How much do the electrons of Ra⁵⁴⁺ repel?

Ra⁵⁴⁺ (selenium-like radium) has 34 electrons and a fixed nucleus, with H = Σᵢ(−½∇ᵢ² − 88/rᵢ) + W (continuum, nonrelativistic, atomic units), where W sums 1/rᵢⱼ over 561 pairs. Bound ⟨W⟩ and ⟨Σ1/rᵢ⟩ in an exact ground state, of energy E.

Bounds are rounded outwards (lower ones down, upper ones up). The gap and percentages come from the printed numbers.

The Hartree–Fock determinant [Ar] 3d¹⁰ 4s² 4p⁴ ³P gives E ≤ −20857. So for any number t, a lower bound L on H + tW gives, in the ground state, t⟨W⟩ ≥ L − E ≥ L + 20857. Smearing the 34 electrons to Gaussians of width s lowers their repulsion, and their difference from a screening charge (charges q shaped like exp(−r²/a²)) has a positive Coulomb energy. Dropping that square gives Onsager's inequality W ≥ Σᵢu(rᵢ) − D, with u(r) = maxₛ[Σq erf(r/√(a² + s²))/r − 1/(√(2π)s)] and D = ΣΣqq′/√(π(a² + a′²)). That leaves independent electrons, whose lowest levels we add up. At t = 0, (q, a) = (1.6, 0.016), (5.7, 0.046), (17.2, 0.12), (9.5, 0.28) gives D ≤ 3668.07 (the unrounded sum of self-energies near 63.8, 282, 984, 129 and cross terms near 211, 257, 61.2, 861, 215, 605). At a few radii, with one term for each Gaussian and the smeared electron's self-energy last, adding the terms as rounded:

r | best s | u(r) | screened charge 88 − ru
0.01 | 0.012 | 83 + 133 + 161 + 38 − 33 = 382 | 84.2
0.02 | 0.014 | 65 + 126 + 159 + 38 − 28 = 360 | 80.8
0.05 | 0.023 | 31.6 + 94.7 + 150.4 + 37.8 − 17.3 = 297.2 | 73.1
0.1 | 0.038 | 16.0 + 56.0 + 127.1 + 36.4 − 10.5 = 225.0 | 65.5
0.2 | 0.069 | 8.0 + 28.5 + 82.5 + 32.0 − 5.8 = 145.2 | 59.0
0.5 | 0.20 | 3.20 + 11.39 + 34.32 + 18.24 − 1.99 = 65.16 | 55.4
1 | 0.45 | 1.60 + 5.69 + 17.16 + 9.43 − 0.89 = 32.99 | 55.0

Lower bounds on the filled levels of −½∇² − 88/r + u are 1s² −3505.76, 2s² −698.17, 2p⁶ −680.33, 3s² −251.61, 3p⁶ −243.05, 3d¹⁰ −226.97, 4s² −125.09, 4p⁴ −121.18, so E ≥ −17455.96 − 3668.07 ≥ −21125. That gap, 268 or 1.3% of the upper bound's size, gets divided by t, so t can't be small, while a large t distorts the atom.

The ground state's kinetic energy is |E| (virial theorem), so rescaling it gives the sharper 2|E| − t⟨W⟩ ≤ 2√(|E||L|). As |E| − √(|E||L|) grows with |E| here, 20857 may stand for |E|. The table shows both versions.

t | L | ⟨W⟩, plain | ⟨W⟩, rescaled
−1 | −24684 | ≤ 3827 | ≤ 3666
−0.95 | −24494 | ≤ 3829 | ≤ 3675
−0.7 | −23562 | ≤ 3865 | ≤ 3747
−0.5 | −22839 | ≤ 3964 | ≤ 3875
−0.2 | −21795 | ≤ 4690 | ≤ 4639
0.2 | −20476 | ≥ 1905 | ≥ 1913
0.5 | −19544 | ≥ 2626 | ≥ 2668
0.7 | −18952 | ≥ 2721 | ≥ 2786
1 | −18105 | ≥ 2752 | ≥ 2849
1.5 | −16819 | ≥ 2692 | ≥ 2836
2 | −15728 | ≥ 2564 | ≥ 2745

At t = −1, the repulsion is gone, and L = −88²(2/2 + 8/8 + 18/18 + 6/32). Hence ⟨W⟩ ≤ 2(20857 − √(20857 × 24684))/(−1) ≤ 3666.

At t = 1, with u and D multiplied by 2, (q, a) = (1.7, 0.017), (6.3, 0.051), (16.8, 0.15), (9.1, 0.38) gives 2D ≤ 6089.67 (the unrounded sum of self-energies near 136, 621, 1501, 174 and cross terms near 450, 427, 91.8, 1508, 337, 845) and, per electron, the lower bounds 1s² −3222.19, 2s² −490.63, 2p⁶ −460.21, 3s² −114.00, 3p⁶ −101.42, 3d¹⁰ −77.53, 4s² −39.00, 4p⁴ −34.63, so H + tW ≥ −12015.24 − 6089.67 ≥ −18105. Hence ⟨W⟩ ≥ 2(20857 − √(20857 × 18105))/1 ≥ 2849.

So 2849 ≤ ⟨W⟩ ≤ 3666, around the determinant's 3526. The width is 23% of that value and 3.0 times the energy gap, and rescaling removed 24% of the plain interval. The virial theorem also gives 88⟨Σ1/rᵢ⟩ = ⟨W⟩ + 2|E|, so ⟨Σ1/rᵢ⟩ is between (2849 + 41714)/88 ≥ 506.3 and (3666 + 42250)/88 ≤ 521.8. The determinant has 2 × 87.45 + 2 × 20.75 + 6 × 20.77 + 2 × 8.32 + 6 × 8.26 + 10 × 8.17 + 2 × 4.24 + 4 × 4.18 ≈ 514.1, subshell by subshell. The ratio of repulsion to nuclear attraction, ⟨W⟩/(⟨W⟩ + 2|E|), lies between 0.063 and 0.081.